Exact dimer ground states of a spin-(1, 1, ½, ½) chain with two dimers per cell

Each cell n ∈ ℤ has spins aₙ, bₙ, cₙ and dₙ of lengths 1, 1, ½ and ½ (ħ = 1), in that order. With Tₙ = aₙ + bₙ and Uₙ = cₙ + dₙ,

H = D + λV, D = Σₙ [0.5 Tₙ² + Uₙ²], V = Σₙ [bₙ₊₁·Tₙ − bₙ·Uₙ].

Singlets on these dimers have energy 0. Bracket the range −λ₋ ≤ λ ≤ λ₊ in which no state is lower.

Bounds are rounded outwards (lower ones down, upper ones up).

If C is a spin, or a sum of spins, outside a dimer of total spin T, and has length at most ℓ, then −r T²/2 ≤ C·T ≤ ℓ T²/2, with r = 1 for ℓ = ½ and ℓ + 1 otherwise, the triplet being the worst case. H ≥ 0 as long as each dimer's term in D pays for its terms in λV.

For λ > 0, the terms of V, grouped by dimer, obey bₙ₊₁·Tₙ ≥ −2 Tₙ²/2 and −bₙ·Uₙ ≥ −Uₙ²/2, so λ₊ ≥ 1/2. H is also the sum of the translates of

0.375 T₁² + 0.125 T₂² + U₁² + λ[b₂·T₁ − b₁·U₁],

which on a₁…b₂ first turns negative at |λ| = 1.0000 for total spin 0, 0.5501 for 1, 0.8597 for 2 and 1.1761 for 3 (and no sooner for any other), so λ₊ ≥ 0.55.

Any state with ⟨λV⟩ < 0 wins once |λ| > ⟨D⟩/|⟨V⟩|. Trial states that gained little or nothing are left out. As a product state that repeats every cell, couple a₁ with b₂ to a singlet, so that ⟨a₁·b₂⟩ = −2; couple c₁ with d₁ to a singlet, so that ⟨c₁·d₁⟩ = −3/4. Per cell this has ⟨D⟩ = 2 and ⟨V⟩ = −2, so λ₊ ≤ 1. Matrix-product states of bond dimension χ give λ₊ ≤ 1.6045/1.6313 ≤ 0.9836 (χ = 4), 0.8751/1.1628 ≤ 0.7526 (χ = 8) and 0.7163/1.0154 ≤ 0.7055 (χ = 16). The optimally weighted clusters tried, of up to 10 spins, add nothing visible to 0.55. So 0.55 ≤ λ₊ ≤ 0.7055. The upper bound comes from the state with χ = 16, by a separate certificate that is not printed.

For λ < 0, the terms of −V, grouped by dimer, obey −bₙ₊₁·Tₙ ≥ −Tₙ²/2 and bₙ·Uₙ ≥ −2 Uₙ²/2, so λ₋ ≥ 1.

As a product state that repeats every cell, couple c₁ with d₁ to a singlet, so that ⟨c₁·d₁⟩ = −3/4; point a₁, b₁ up. Per cell this has ⟨D⟩ = 3 and ⟨V⟩ = 2, so λ₋ ≤ 3/2. The best state of a finite run, with singlets elsewhere, gives λ₋ ≤ 1.2932 on a₁…b₂ (total spin 1). Matrix-product states give λ₋ ≤ 0.80667/0.72421 ≤ 1.1139 (χ = 8), 0.69514/0.63572 ≤ 1.0935 (χ = 16) and 0.66734/0.61234 ≤ 1.0899 (χ = 32). The optimally weighted clusters tried, of up to 10 spins, add nothing visible to 1. So 1 ≤ λ₋ ≤ 1.0899. The upper bound comes from the state with χ = 32, by a separate certificate that is not printed.